Weighted cluster bounds for the spinless model with two repulsions on the honeycomb lattice with second-neighbour bonds at n = 1/2

Spinless fermions move on an infinite two-dimensional lattice with sites A and B in each cell. Each cell's bonds, with the far end's cell offset in brackets, are of three types:
  α (first neighbours): A–B, B–A(1,0), B–A(0,1), with t = 1, V = 3
  β (second neighbours): A–A(1,0), B–B(1,0), A–A(0,1), B–B(0,1), A–A(1,−1), B–B(1,−1), with t = −0.5, V = 1.5
  γ (farther pairs): B–A(1,1), A–B(1,−1), B–A(1,−1), with t = 0, V = 1.5
Each site has twelve bonds.

  H = Σ_bonds [−t T_ij + V q_i q_j],

with T_ij = c†_i c_j + h.c. and q_i = n_i − ½. There are n = 1/2 fermions per site, or 1 per cell, and e is the ground-state energy per site. How well do clusters of 2 to 14 sites bound e from below?

Bounds are rounded outwards (lower ones down, upper ones up), and a tiny safety margin can shift even round values. Unless stated otherwise, gaps and percentages come from the printed numbers.

Single bonds. First write H as a sum of two-site operators h.
  α, 3 per cell: h = −T_12 + 3 q_1 q_2. With N = 0 to 2 fermions the lowest levels are 0.75, −1.75 and 0.75.
  β, 6 per cell: h = 0.5 T_12 + 1.5 q_1 q_2. The levels are 0.375, −0.875 and 0.375.
  γ, 3 per cell: h = 1.5 q_1 q_2. The levels are 0.375, −0.375 and 0.375.
The minima add, so e ≥ [3 × (−1.75) + 6 × (−0.875) + 3 × (−0.375)]/2 = −5.8125.

Upper bounds come from trial states. Uncorrelated sites, filled at random, have energy 0. A Hartree–Fock state (densities that differ by up to 0.18 on equivalent sites) gives e ≤ −1.1183. Separate strips holding 2/3 of the bonds, in matrix-product states of bond dimension 50, give e ≤ −1.0599. A gap is the distance from a lower bound to −1.1183, relative to the energy 1.1183 gained over the uncorrelated sites.

Anderson's clusters. Averaging a ground state over the lattice's symmetries keeps its energy and gives equivalent terms equal means. All sites are equivalent. So if a cluster operator h has the same total coefficient, for each type of term, as one cell of H − μ Σ q_i, then 2e = ⟨h⟩, which is at least the lowest level λ of h over all sectors of particle number. Each bound has its own best μ, and a cluster's means refer to a mixture of the lowest states of h with the right density. The table gives the lower bound on e when each total is shared equally, and when the shares are optimized. Sites are named by position, so B10 is site B of cell (1,0).
row | sites | shape | bonds | largest sector | equal weights | optimized | gap | seconds
(a) | A01 B01 A10 | triangle | 1α 1β 1γ | 3 | −3.3197 | −3.3197 | 197% | <0.1
(b) | A01 B01 B10 A11 | complete graph | 3α 2β 1γ | 6 | −2.7262 | −2.6251 | 135% | <0.1
(c) | A01 B01 A10 B10 A11 | complete graph | 4α 4β 2γ | 10 | −1.7761 | −1.6606 | 48% | <0.1
(d) | B00 A01 B01 A10 B10 A11 | complete graph | 6α 6β 3γ | 20 | −1.5626 | −1.5626 | 40% | <0.1
(e) | A00 B00 A01 B01 A10 B10 A11 | 23 triangles | 7α 8β 3γ | 35 | −1.5824 | −1.4524 | 30% | 0.2
(f) | A01 B01 A02 B02 B10 A11 B11 A12 | 28 triangles | 8α 10β 4γ | 70 | −1.6083 | −1.4171 | 27% | 0.2
(g) | A01 B01 A02 B02 B10 A11 B11 A12 A21 | 33 triangles | 9α 12β 5γ | 126 | −1.5419 | −1.3831 | 24% | 0.4
(h) | A01 B01 A02 B02 A10 B10 A11 B11 A12 | 34 triangles | 9α 12β 5γ | 126 | −1.5301 | −1.3863 | 24% | 0.8
(i) | B00 A01 B01 A02 B02 A10 B10 A11 B11 A12 | 44 triangles | 11α 14β 6γ | 252 | −1.4835 | −1.3388 | 20% | 0.5
(j) | A01 B01 A02 B02 A10 B10 A11 B11 A12 A20 B20 A21 | 57 triangles | 13α 19β 8γ | 924 | −1.4772 | −1.2939 | 16% | 2
(k) | A01 B01 A02 B02 B10 A11 B11 A12 B12 A20 B20 A21 B21 A22 | 72 triangles | 16α 23β 10γ | 3432 | −1.4261 | −1.2631 | 13% | 35
With equal weights (e) and (f) each lose to some smaller cluster. Optimized, (f) with 8 sites beats every equal-weight row.

Number the sites as listed, from 1. Row (b) has bonds α 12 24 34, β 14 23, γ 13. Its optimized weights, at μ = 0, round to
  h = −3(T_12 + T_34)/2 + 3(T_14 + T_23)/2 + 6.75(q_1 q_2 + q_3 q_4)/2 + 2.25 q_2 q_4 + 9(q_1 q_4 + q_2 q_3)/2 + 4.5 q_1 q_3.
With 0, 1, 2, … fermions the lowest levels are about 5.62, −3.05, −5.250, −3.05, 5.62. The proved minimum gives e ≥ −5.2501/2 ≥ −2.6251.

Row (c) has bonds α 12 25 34 45, β 13 15 24 35, γ 14 23. Its optimized weights, at μ = −0.46, round to
  h = −1.73(T_12 + T_34)/2 − 1.27(T_25 + T_45)/2 + 0.87 T_13 + 1.27(T_15 + T_35)/2 + 0.86 T_24 + 4.5(q_1 q_2 + q_3 q_4)/2 + 4.5(q_2 q_5 + q_4 q_5)/2 + 2.25 q_1 q_3 + 4.5(q_1 q_5 + q_3 q_5)/2 + 2.25 q_2 q_4 + 4.5(q_1 q_4 + q_2 q_3)/2 + 0.92 q_5.
The levels are about 5.16, −1.07, −3.324, −3.324, −1.07, 6.08. The proved minimum gives e ≥ −3.3240/2 = −1.6620. A separate certificate, not shown, has less rounded coefficients, and its own minimum over all particle numbers gives −1.6606.

Row (f) has bonds α 12 23 26 34 48 56 67 78, β 13 16 24 25 27 36 38 47 57 68, γ 15 28 37 46. In its certificate, at μ = −0.47, h is the sum over rows of the coefficient times the average of the operators.
operators | equal share | mean at equal shares (uncertified) | optimized coefficient, rounded
T_ij on α bonds, total −3:
  T_12, T_56 | 1/4 | 0.27 | −0.75
  T_23, T_67 | 1/4 | 0.46 | −0.97
  T_26 | 1/8 | 0.19 | −0.59
  T_34, T_78 | 1/4 | 0.60 | −0.49
  T_48 | 1/8 | 0.36 | −0.2
T_ij on β bonds, total 3:
  T_13, T_57 | 1/5 | −0.47 | 0.27
  T_16, T_25 | 1/5 | −0.54 | 0.74
  T_24, T_68 | 1/5 | −0.29 | 0.53
  T_27, T_36 | 1/5 | −0.03 | 0.98
  T_38, T_47 | 1/5 | −0.10 | 0.48
q_i q_j on α bonds, total 9:
  q_1 q_2, q_5 q_6 | 1/4 | −0.02 | 0.74
  q_2 q_3, q_6 q_7 | 1/4 | −0.06 | 3.1
  q_2 q_6 | 1/8 | −0.003 | 2.13
  q_3 q_4, q_7 q_8 | 1/4 | −0.13 | 2.03
  q_4 q_8 | 1/8 | −0.04 | 1
q_i q_j on β bonds, total 9:
  q_1 q_3, q_5 q_7 | 1/5 | −0.10 | 0.53
  q_1 q_6, q_2 q_5 | 1/5 | −0.11 | 0.68
  q_2 q_4, q_6 q_8 | 1/5 | −0.03 | 2.77
  q_2 q_7, q_3 q_6 | 1/5 | 0.05 | 3.02
  q_3 q_8, q_4 q_7 | 1/5 | −0.01 | 2
q_i q_j on γ bonds, total 4.5:
  q_1 q_5 | 1/4 | −0.08 | −0.29
  q_2 q_8, q_4 q_6 | 1/2 | −0.08 | 3.35
  q_3 q_7 | 1/4 | −0.01 | 1.44
q_i, total 0.94:
  q_1, q_5 | 1/4 | −0.06 | 0.16
  q_2, q_6 | 1/4 | 0.06 | 0.68
  q_3, q_7 | 1/4 | 0.13 | 0.19
  q_4, q_8 | 1/4 | −0.13 | −0.09
The levels are about 5.15, 0.38, −2.32, −2.839, −2.836, −2.834, −2.22, 0.11, 6.09. The proved minimum gives e ≥ −2.8393/2 ≥ −1.4197. A separate certificate with less rounded coefficients gives −1.4171. Equal weights let ⟨T_27⟩ exceed ⟨T_16⟩ by 0.51, and the optimum brings both to about −0.31.

Reweighting (f) gains 0.1912, or 39% of its gap at equal weights. By the unrounded bounds of separate runs, reweighting only q_i q_j gives 71% of that gain, only T_ij gives 38% and only q_i gives 11%. Reweighting all but q_i q_j gives 52%, all but T_ij gives 76% and all but q_i gives 91%.

The gap 0.2988 of (f) splits among the terms of H by the difference of their uncertified means:
term | coefficient per site | mean in the bound | in the best trial state | part of the gap
T_ij on α bonds | −1.5 | 0.3276 | 0.5183 | −0.286
T_ij on β bonds | 1.5 | −0.3098 | 0.0000 | 0.465
q_i q_j on α bonds | 4.5 | −0.0412 | −0.0749 | −0.152
q_i q_j on β bonds | 4.5 | −0.0356 | 0.0074 | 0.194
q_i q_j on γ bonds | 2.25 | −0.0512 | −0.0166 | 0.078

Result: −1.2631 ≤ e ≤ −1.1183, a gap of 13%. The lower bound comes from row (k), by a separate certificate that is not shown.